Sharing out the kinetic energy in HeH₃⁴⁺ as a centred triangle

Nucleus 1 (charge 2) is at (0,0,0); nuclei 2–4 (charge 1) are at height z = 0, 2 from the z axis, at azimuths 0°, 120° and 240°. They are held fixed. An electron in ℝ³, at distances r₁, …, r₄ from them, has H = −½Δ − 2/r₁ − 1/r₂ − 1/r₃ − 1/r₄ in atomic units. How well do fragments of fewer than 4 nuclei bound its ground energy E from below?

Bounds are rounded outwards (lower ones down, upper ones up). Gaps, and the percentages of them closed, come from the printed bounds.

The point group D₃h makes the sites within {2–4} equivalent. The distances are
site | to 1 | to 2 | to 3 | to 4
1 | 0 | 2 | 2 | 2
2 | 2 | 0 | 3.46 | 3.46

If H is an average of Hamiltonians with charges on fewer sites, E is at least the average of their ground energies, since H's ground state is a trial state for each of these fragments. If each fragment's weight is shared among its images under D₃h, it's enough to match the total charges 2 on {1} and 3 on {2–4}. Single atoms do best with charge 5 each and the weights 2/5 and 3/5, which gives E ≥ −12.5. For more sites, a search with linear programs picks weights, and charges in steps of 0.5. Pairs are certified in spheroidal coordinates, larger fragments by Birman–Schwinger.

With nearest-neighbour pairs:
−½Δ − 2/r₁ − 3/r₂ (sites 2 apart) ≥ −5.510, weight 1
Its images average to H, so E ≥ −5.510.

With all pairs:
−½Δ − 2.5/r₁ − 2.5/r₂ (sites 2 apart) ≥ −4.528, weight 4/5
−½Δ − 2.5/r₂ − 2.5/r₃ (sites 3.46 apart) ≥ −3.857, weight 1/5
The charges add up: (4/5)(2.5) = 2 on {1}; (4/5)(2.5) + (1/5)(5) = 3 on {2–4}. So E ≥ −(4/5)(4.528) − (1/5)(3.857) ≥ −4.394.

With triples:
−½Δ − 2/r₁ − 1.5/r₂ − 1.5/r₃ (sites 2, 2, 3.46 apart) ≥ −3.540, weight 1
Its images average to H, so E ≥ −3.540.

All 4 nuclei together, with 20 Sturmian shells each, give −3.5073 ≤ E ≤ −3.4993 in 2.8 s. Gaps are measured from −3.4993.
fragments | site sets tried | lower | gap/(−E) | previous gap closed | added time
atoms | 2 | −12.5 | 257% | – | –
nearest-neighbour pairs | 1 | −5.510 | 57% | 78% | 0.2 s
all pairs | 2 | −4.394 | 26% | 56% | 90 ms
triples | 2 | −3.540 | 1.2% | 95% | 6.0 s
About 13% of the last gap is slack in the fragments' own floors, judging by uncertified energies.

By weight, the chosen pairs are 2.29 apart, against 2.73 over all 6 pairs. Searching again without one pair and its equivalents takes −4.394 to −6.560 for {1,2} and −5.510 for {2,3}. The pair bound lets each fragment choose its own state, with these uncertified moments:
state | ⟨−½Δ⟩ | ⟨1/r⟩ at 1 | ⟨1/r⟩ at 2–4
{1,2}, charges 2.5, 2.5 | 2.76 | 1.46 | 1.46
{2,3}, charges 2.5, 2.5 | 3.07 | – | 1.39
all 4 | 2.0 | 1.99 | 0.504
On average they pay 2.82 of kinetic energy for 7.21 of attraction, where the real state pays 2.0 for 5.5.

The nuclei repel by at least 3.866, so the −5.510 from nearest-neighbour pairs, unlike the atoms' bound, puts this geometry above −2, the energy of He⁺ and 3 distant bare nuclei.